18 + 10 unequal charges on the sphere S² with the Coulomb repulsion 1/r

28 classical particles lie on the unit sphere in ℝ³: 18 of kind A with charge q = 1 and 10 of kind B with charge q = 3. A pair at chord distance r has the energy qq′ times 1/r. Enclose the lowest total energy E₀.

Bounds are rounded outwards (lower ones down, upper ones up). Unless stated otherwise, gaps come from the printed bounds.

With t = x·y = 1 − r²/2, two unit charges have f(t) = 1/(2 − 2t)^(1/2). The zonal polynomials of S² are P₁ = t, P₂ = (3t² − 1)/2, P₃ = (5t³ − 3t)/2, P₄ = (35t⁴ − 30t² + 3)/8, … By the addition theorem, Σ_ij z_i z_j P_k(t_ij) ≥ 0 for any weights z.

First take z = q. Then any h = Σ c_k P_k ≤ f with c₁, c₂, … ≥ 0 gives E₀ ≥ [2304c₀ − 108h(1)]/2, as Σq = 48 and Σq² = 108. That is the Delsarte–Yudin problem for M = 64/3 ≈ 21.333 equal particles. If their low multipoles vanished, a particle's partners would have Σ t^j = M⟨t^j⟩ − 1, with the uniform average ⟨t^j⟩, that is −1, 6.1111, −1, 3.2667, −1, 2.0476, … The best h of degree m touches f at the nodes t of their Gauss or Radau rule, with weights w, and proves 54 Σ w f. The table skips some m, and uses the unrounded t and w.
m | t (w) | f(t) | lower bound
1 | −0.049 (20.33) | 0.6903 | 757
2 | −1 (5.04), 0.264 (15.29) | 0.5000, 0.8244 | 816.8
3 | −0.604 (10.01), 0.488 (10.33) | 0.5584, 0.9886 | 852.9
4 | −1 (2.19), −0.342 (10.17), 0.585 (7.97) | 0.5000, 0.6104, 1.098 | 867.1
5 | −0.797 (5.34), −0.094 (8.71), 0.648 (6.29) | 0.5274, 0.6760, 1.192 | 874.65
7 | −0.927 (2.13), −0.560 (5.61), 0.061 (7.14), 0.676 (5.45) | 0.5094, 0.5661, 0.7297, 1.242 | 877.16

A single h touches f at the same t for all pairs, whatever their charges. Instead give pairs of the kinds a and b their own h_ab = c_ab + Σ G_k[a, b] P_k ≤ f. If the matrices G_k are positive semidefinite, each multipole term T_k = ½ Σ_ij q_i q_j G_k[a_i, a_j] P_k(t_ij) is nonnegative, and E is a constant plus Σ_pairs qq′(f − h_ab) + Σ T_k. A certificate of degree 4, checked in interval arithmetic, is
h_AA = 0.85239 + 0.6223 P₁ + 0.4056 P₂ + 0.2461 P₃ + 0.1104 P₄
h_AB = 0.84839 + 0.5847 P₁ + 0.3555 P₂ + 0.1876 P₃ + 0.0684 P₄
h_BB = 0.83962 + 0.5494 P₁ + 0.3116 P₂ + 0.1443 P₃ + 0.0424 P₄
The G_k pass an exact positivity test, with determinants 1.8×10⁻⁵, 4.7×10⁻⁶, 0.00032, 2.4×10⁻⁶. The constant is qq′c_ab for each pair, less ½q² Σ_k G_k[a, a] for each particle:
E₀ ≥ 153 × 0.85239 + 540 × 0.84839 + 405 × 0.83962 − 9 × 1.3844 − 45 × 1.0477 = 868.98627.

Semidefinite programs give the best certificates. The middle columns are the dual optimum's nearest shell with at least 0.05 partners, as t (partners), and are uncertified.
degree | A around A | A around B | B around B | lower bound | seconds
1 | 0.005 (17) | −0.038 (18) | −0.084 (9) | 758 | 0.07
2 | 0.339 (13.56) | 0.279 (13.01) | 0.214 (6.99) | 817.4 | 0.1
4 | 0.687 (8.13) | 0.602 (5.84) | 0.506 (4.23) | 869.0 | 0.2
6 | 0.805 (4.73) | 0.692 (4.24) | 0.558 (3.36) | 881.05 | 0.3
9 | 0.841 (2.07) | 0.722 (5.39) | 0.553 (2.08) | 883.409 | 0.4
15 | 0.837 (1.75) | 0.73 (5.52) | 0.578 (1.42) | 883.741 | 0.8
24 | 0.837 (1.74) | 0.73 (5.52) | 0.578 (1.42) | 883.742 | 1.6

The best of 800 numerical descents (point group C1) has its nearest pairs in these ranges (up to four in a row).
pairs | t (partners) | energy of all such pairs
A around A | 0.87 to 0.78 (2.56), 0.7 (0.11), 0.57 to 0.31 (3), 0.2 to −0.98 (11.33) | 131.7850
A around B | 0.76 to 0.68 (4.3), 0.55 (0.1), 0.43 to 0.24 (2.9), 0.17 to 0.06 (0.9) | 447.9754
B around B | 0.61 to 0.54 (2.2), 0.26 to 0.05 (2.4), −0.04 (0.2), −0.16 (0.2) | 304.3464
So 883.742 ≤ E₀ ≤ 884.107. Relative to the correlation energy (the 213.9 saved over random positions), the gap is 3.2% with a single h of degree 7, and with matrices 59% at degree 1, 31% at 2, 7.1% at 4, 1.4% at 6, 0.33% at 9, 0.17% at 15 and 0.17% at 24.

From unrounded values, the last gap comes from f − h on AB pairs (16%), f − h on AA pairs (13%), T₂ (11%), f − h on BB pairs (10%) and other terms, each no larger (50% in all). In the degree-24 certificate, the top eigenvectors of G₁, G₂, …, times the charges, weight a B 2.7, 2.42, 2.08, 1.68, 1.23, 0.73, 0.17, −0.44 times as much as an A, against the charge ratio 3.